Shooting with a truncated series for a Coulomb-plus-quadratic potential in two dimensions

(a) A particle in two dimensions has H = −∇² + V with V = r²/2 − 2/r (ħ²/2m = 1). E₀ is its lowest energy with angular momentum ℓ = 1. Enclose E₀ with a few terms of a Taylor series.
(b) As in (a), with V = r²/2 − 6/r.

Bounds are rounded outwards (lower ones down, upper ones up). Gaps and percentages come from the rounded numbers as printed.

(a) Writing ψ = re^(iθ)f(r) makes f a radial function in 4 dimensions, with ∇²f = f″ + 3f′/r and weight r³.

Solve (H − E)Pφ = 0 by a series P = Σcₙrⁿ with c₀ = 1, and cut it off, leaving (H − E)Pφ = Rφ. If P > 0 and R ≥ 0, Barta's inequality gives E₀ ≥ E. If R ≤ 0 up to a first zero of P, then Pφ cut off there is a trial state, and E₀ ≤ E.

With E = 4/5 and φ = e^(−2r), n(n + 2)cₙ = 4ncₙ₋₁ − (24/5)cₙ₋₂ + (1/2)cₙ₋₄. So c₁ = 4/3 and c₂ = (32/3 − 24/5)/8 = 11/15. Stopping there,
  P = 11r²/15 + 4r/3 + 1 > 0
  R = 11r⁴/30 + 2r³/3 − 151r²/50 + 12r/5 = (11/30)r²(r − 1)² + (7/5)r(r − 127/105)² + 2771r/7875 ≥ 0
so E₀ ≥ 4/5 = 0.8.

With E = 5/3 and φ = e^(−3r/2), n(n + 2)cₙ = (3n − 1/2)cₙ₋₁ − (47/12)cₙ₋₂ + (1/2)cₙ₋₄. So c₁ = (5/2)/3 = 5/6, c₂ = (55/12 − 47/12)/8 = 1/12 and c₃ = (17/24 − 235/72)/15 = −23/135. Stopping there,
  P(4) = 1 + 10/3 + 4/3 − 1472/135 < 0
  −R = 23r⁵/270 − r⁴/24 − 439r³/405 + 3857r²/2160 = r²(r − 2)²(23r/270 + 47/270) + (1/8)r²(r − 236/81)² + 14819r²/524880 ≥ 0 up to r = 4
so E₀ ≤ 5/3 < 1.67.

With E = 3/2 and φ = e^(−2r), n(n + 2)cₙ = 4ncₙ₋₁ − (11/2)cₙ₋₂ + (1/2)cₙ₋₄. So c₁ = 4/3, c₂ = (32/3 − 11/2)/8 = 31/48, c₃ = (31/4 − 22/3)/15 = 1/36 and c₄ = (4/9 − 341/96 + 1/2)/24 = −751/6912. Stopping there,
  P(4) = 1 + 16/3 + 31/3 + 16/9 − 751/27 < 0
  −R = 751r⁶/13824 − r⁵/72 − 12725r⁴/13824 + 2867r³/1728 = r³(r − 5/2)²(751r/13824 + 3563/13824) + 1585r⁴/55296 + 2669r³/55296 ≥ 0 up to r = 4
so E₀ ≤ 3/2 = 1.5.

So 0.80 ≤ E₀ ≤ 1.50, a gap of 36% of the kinetic energy (1.96). Numerically (uncertified) E₀ ≈ 1.186. On the same scale the lower bound misses it by 20%, and the upper bounds 1.67 and 1.50 by 25% and 16%.

(b) With E = −4 and φ = e^(−2r), n(n + 2)cₙ = (4n − 4)cₙ₋₁ + (1/2)cₙ₋₄. So c₁ = 0/3 = 0 and c₂ = 0/8 = 0. Stopping there,
  P = 1 > 0
  R = r²/2 ≥ 0
so E₀ ≥ −4.

With E = −7/2 and φ = e^(−2r), n(n + 2)cₙ = (4n − 4)cₙ₋₁ − (1/2)cₙ₋₂ + (1/2)cₙ₋₄. So c₁ = 0/3 = 0, c₂ = (−1/2)/8 = −1/16, c₃ = (−1/2)/15 = −1/30, c₄ = (−2/5 + 1/32 + 1/2)/24 = 7/1280 and c₅ = (7/80 + 1/60)/35 = 1/336. Stopping there,
  P = r⁵/336 + 7r⁴/1280 − r³/30 − r²/16 + 1 = (r − 3)²(r³/336 + 209r²/8960 + 2r/27 + 1/9) + 697r³/120960 + 1637r²/26880 > 0
  R = r⁷/672 + 7r⁶/2560 − 61r⁵/3360 + 1373r⁴/53760 = r⁴(r − 2)²(r/672 + 1373/215040) + 33r⁶/14336 + 11r⁵/7680 ≥ 0
so E₀ ≥ −7/2 = −3.5.

With E = −10/3 and φ = e^(−3r/2), n(n + 2)cₙ = (3n − 9/2)cₙ₋₁ + (13/12)cₙ₋₂ + (1/2)cₙ₋₄. So c₁ = (−3/2)/3 = −1/2 and c₂ = (−3/4 + 13/12)/8 = 1/24. Stopping there,
  P(3) = 1 − 3/2 + 3/8 < 0
  −R = −r⁴/48 + r³/4 − 157r²/288 + 17r/48 = r(r − 4/3)²(7/36 − r/48) + r²/96 + 11r/1296 ≥ 0 up to r = 3
so E₀ ≤ −10/3 < −3.333.

With E = −17/5 and φ = e^(−5r/2), n(n + 2)cₙ = (5n − 7/2)cₙ₋₁ − (57/20)cₙ₋₂ + (1/2)cₙ₋₄. So c₁ = (3/2)/3 = 1/2, c₂ = (13/4 − 57/20)/8 = 1/20, c₃ = (23/40 − 57/40)/15 = −17/300 and c₄ = (−187/200 − 57/400 + 1/2)/24 = −77/3200. Stopping there,
  P(4) = 1 + 2 + 4/5 − 272/75 − 154/25 < 0
  −R = 77r⁶/6400 + 17r⁵/600 − 5989r⁴/64000 + 3387r³/32000 = r³(r − 1)²(77r/6400 + 503/9600) + r³(5131/96000 − 157r/192000) ≥ 0 up to r = 4
so E₀ ≤ −17/5 = −3.4.

So −3.500 ≤ E₀ ≤ −3.400, a gap of 2.0% of the kinetic energy (4.89). Numerically (uncertified) E₀ ≈ −3.4666. On the same scale the lower bounds −4.000 and −3.500 miss it by 11% and 0.68%, and the upper bounds −3.333 and −3.400 by 2.7% and 1.4%.